A correlation in the spin-1 Ising antiferromagnet in a field on the kagome lattice

The infinite kagome lattice has sites A, B and C in each cell (x,y). The bonds are A–B, A–B(−1,0), A–C, A–C(0,−1), B–C, B–C(1,−1) and their translates, where a bare letter means cell 0. Each site has a spin σ = +1, 0 or −1. The Boltzmann weight has a factor (2/3)^(σᵢσⱼ) for each bond and 4^σᵢ for each site. Bound ⟨σᵢσⱼ⟩ on sites A and B, averaged over the lattice's symmetries, in any periodic Gibbs state.

Bounds are rounded outwards (lower ones down, upper ones up), and the gaps between them come from the printed numbers.

Averaging over lattice symmetries keeps a state Gibbs. In a Gibbs state any finite set of free sites has Boltzmann probabilities given its boundary (the Dobrushin–Lanford–Ruelle equations), but the boundary's distribution is unknown. So any quantity's average lies between its least and greatest conditional mean, and terms that average to zero by symmetry may be added to it first. The tables give these conditional means, with one boundary state for each distinct row of means, and in each ⟨X⟩ is the wanted average.

Let site 0 = A be free, with the boundary 1 = B, 2 = B(−1,0), 3 = C, 4 = C(0,−1). Take X = (σ₀σ₁ + σ₀σ₂ + σ₀σ₃ + σ₀σ₄)/4, Y = (σ₁σ₃ + σ₂σ₄)/2, V = σ₀ and W = (σ₁ + σ₂ + σ₃ + σ₄)/4. By symmetry ⟨X⟩ = ⟨Y⟩ and ⟨V⟩ = ⟨W⟩.
boundary | odds +:0:− | X | Y | V | W | X − (6/25)(X − Y) + (6/31)(V − W) | X + (1/11)(V − W)
++++ | 4096:5184:6561 | −0.156 | 1 | −0.156 | 1 | −0.102 | −0.261
+++0 | 1024:864:729 | 0.085 | 1/2 | 0.113 | 3/4 | 0.061 | 0.027
+++− | 256:144:81 | 175/962 | 0 | 175/481 | 1/2 | 0.112 | 0.170
++0− | 64:24:9 | 55/388 | −1/2 | 55/97 | 1/4 | 0.049 | 182/1067
++−− | 16:4:1 | 0 | −1 | 5/7 | 0 | −0.102 | 0.065
+0+0 | 256:144:81 | 175/962 | 1/2 | 175/481 | 1/2 | 0.232 | 0.170
+0+− | 64:24:9 | 55/388 | 1/2 | 55/97 | 1/4 | 0.289 | 182/1067
+000 | 64:24:9 | 55/388 | 0 | 55/97 | 1/4 | 0.169 | 182/1067
+00− | 16:4:1 | 0 | 0 | 5/7 | 0 | 0.138 | 0.065
+0−0 | 16:4:1 | 0 | −1/2 | 5/7 | 0 | 0.018 | 0.065
+0−− | 36:6:1 | −35/172 | −1/2 | 35/43 | −1/4 | −0.069 | −0.107
+−+− | 16:4:1 | 0 | 1 | 5/7 | 0 | 0.378 | 0.065
+−0− | 36:6:1 | −35/172 | 1/2 | 35/43 | −1/4 | 0.171 | −0.107
+−−− | 81:9:1 | −40/91 | 0 | 80/91 | −1/2 | −0.067 | −0.314
000− | 36:6:1 | −35/172 | 0 | 35/43 | −1/4 | 0.051 | −0.107
0−0− | 81:9:1 | −40/91 | 1/2 | 80/91 | −1/2 | 0.053 | −0.314
0−−− | 729:54:4 | −0.691 | 1/2 | 725/787 | −3/4 | −0.082 | −0.539
−−−− | 6561:324:16 | −0.9484 | 1 | 0.9484 | −1 | −0.1037 | −0.771
X − (6/25)(X − Y) + (6/31)(V − W) is least at −−−−, so ⟨X⟩ ≥ −0.1037. X + (1/11)(V − W) is greatest at ++0−, +0+− and +000, so ⟨X⟩ ≤ 182/1067.

Using every such identity gives a linear program for the boundary states' probabilities. Each row below adds one set of free sites, which replaces any that it contains. Gaps are relative to |⟨σᵢσⱼ⟩|, which is 0.0623 at the last row's midpoint.
region added | unknowns | ⟨σᵢσⱼ⟩ ≥ | ⟨σᵢσⱼ⟩ ≤ | gap | time
each single site | 27 | −0.016 | 0.163 | 287% | <0.01 s
B(−1,0), A | 135 | 0.041 | 0.098 | 91% | 0.03 s
C(0,−1), B(−1,0), A | 138 | 0.051 | 0.098 | 75% | 0.04 s
A, B, A(1,0) | 516 | 0.053 | 0.078 | 40% | 0.5 s
B(0,−1), C(0,−1), A(1,−1), A | 1,650 | 0.0576 | 0.0670 | 15% | 30 s
B(0,−1), C(0,−1), A(1,−1), A, B | 1,650 | 0.0576 | 0.0670 | 15% | 14 s
B(0,−1), C(0,−1), A(1,−1), C(1,−1), A, B | 608 | 0.0576 | 0.0670 | 15% | 2 s

In row 3, the range is [−0.069, 0.556] from one region and its own symmetries alone, [0.014, 0.114] with identities between single sites and [0.050, 0.098] with those between pairs. With the weight (2/3)^(σᵢσⱼ) changed to w^(σᵢσⱼ), row 3 gives [−0.264, −0.099] at w = 1/3, [−0.140, −0.022] at w = 1/2, [0.230, 0.242] at w = 4/5 and [0.337, 0.340] at w = 7/8.